Ground state of 34 particles with the Yukawa repulsion exp(−3r)/r in a hard-walled disc

34 identical classical particles are confined to the disc ρ ≤ 1 in 2 dimensions. Each of the 561 pairs adds v = exp(−3r)/r, with r the straight-line distance. Enclose the lowest energy E₀ over all configurations.

Bounds are rounded outwards (lower ones down, upper ones up). Gaps come from the printed bounds, and shares of the gap are rounded so that they add up.

The tangent in r² at r = 1.44 gives v ≥ 0.033803 − 0.011848r² (rounded outwards). All points lie in a ball of squared radius 1, so Σ_pairs r² ≤ 1156, and E₀ ≥ 5.2. A regular 34-gon at ρ = 1 has the distances 0.185, 0.367, 0.547, 0.722, 0.891, 1.053, 1.205, 1.347, 1.478, 1.596, 1.7, 1.79, 1.865, 1.924, 1.966, 1.991, 2. Unrounded, they give v = 3.115, 0.9035, 0.3537, 0.1584, 0.07734, 0.04035, 0.02231, 0.01303, 0.008029, 0.005218, 0.003581, 0.002597, 0.001993, 0.001620, 0.001396, 0.001277, 0.001239, so E₀ ≤ 160.2.

The best of 600 numerical descents (one mirror line), with its particles grouped by ρ, and with distances and energies from the unrounded positions:
particles | ρ | azimuths φ (°) | nearest r | Σv within
4 | 0.27 | 56 146 235 326 | 0.37 to 0.38 | 4.005
9 | 0.61 to 0.64 | 6 45 86 125 167 205 247 286 326 | 0.36 to 0.4 | 7.406
21 | 1 | 0 17 34 52 69 86 103 120 137 154 172 189 206 223 240 257 274 291 308 326 343 | 0.29 to 0.3 | 37.868
Pairs between rows add 11.919 (1 with 2), 5.267 (1 with 3), 27.927 (2 with 3). The total, verified and rounded up, gives E₀ ≤ 94.40.

Let K(x, x′) = Σ_m K_m(ρ, ρ′) cos m(φ − φ′). If each K_m is a positive semidefinite form in a few functions of ρ, then Σ_ij K, with i = j included, is a sum of squares. Subtracting it and sharing the one-body terms among the pairs gives E₀ ≥ 561 min [v − 2K(x, x′) + W(x) + W(x′)] with W = −K(x, x)/33. With functions adapted to the trial configuration above, a semidefinite program picks K at sampled positions, and the minimum is then bounded rigorously on small cells that cover all positions. Its dual, the relaxed optimum, is a pair distribution that no configuration need have. The table gives its (uncertified) particle count and mean ρ in zones cut midway between the rows above. Gaps are relative to 34a|v′(a)| = 88.8, with a = 0.297 the median nearest distance.
functions for m = 0, 1, … | relaxed optimum | lower bound | gap | seconds
4 2 2 2 1 1 | 3.02 at 0.3, 1.68 at 0.49, 29.3 at 1 | 56.8 | 42% | 5.8
5 3 3 3 2 2 1 1 1 | 1.53 at 0.16, 6.89 at 0.52, 25.58 at 1 | 78.2 | 18% | 5.0
7 5 5 4 4 3 3 2 2 2 1 1 1 1 | 2.97 at 0.24, 8.64 at 0.59, 22.39 at 1 | 91.56 | 3.2% | 6.1
9 7 7 6 6 6 5 5 4 4 3 3 3 2 2 2 1 1 1 1 1 | 3.37 at 0.25, 9.4 at 0.61, 21.23 at 1 | 94.20 | 0.23% | 10
11 9 9 8 8 8 7 7 6 6 5 5 4 4 4 3 3 3 2 2 2 1 1 1 1 1 | 3.35 at 0.25, 9.42 at 0.61, 21.23 at 1 | 94.22 | 0.20% | 21

A harmonic costs nothing on a thin ring where its own sum vanishes. On the trial's largest row, the unrounded angles give Σ_ij cos m(φ − φ′) = 7×10⁻⁷, 1×10⁻⁶, 9×10⁻⁵, 0.002, 0.01, 1×10⁻⁶, 0.0001, 0.0001, 0.03, 2×10⁻⁵, 4×10⁻⁵, 0.05, 0.0002, 0.0003 for m = 1 to 14. Of the best kernel's gap of 0.18 (with shares from unrounded values), 20% is the trial's Σ_ij K, led by m = 0 (9%) and m = 9 (5%). Passing from sampled positions to whole cells loses 56%, and the rest is pairs above the minimum.

The number n of particles with ρ < 0.4375 is 4 in the trial and 3.35 in the best kernel's relaxed optimum. Once n is fixed, pairs with two, one or no particles there can have separate minima. For n = 4 a new kernel gives 6 × 0.18227 + 120 × 0.17287 + 435 × 0.16652 ≥ 94.27. One more kernel is made for n = 0 to 3 together and one for n = 5 to 34 together (74 s in all), and each n takes the best bound from any kernel, the earlier ones included:
n | E, at least
0 to 1 | 94.69
2 | 94.51
3 | 94.26
4 | 94.27
5 | 94.50
6 | 94.80
7 to 34 | 95.11
Bounds above 94.40 rule out all but n = 3 and 4 for a ground state. In all, 94.26 ≤ E₀ ≤ 94.40, a gap of 0.16% against the tangent's 100%.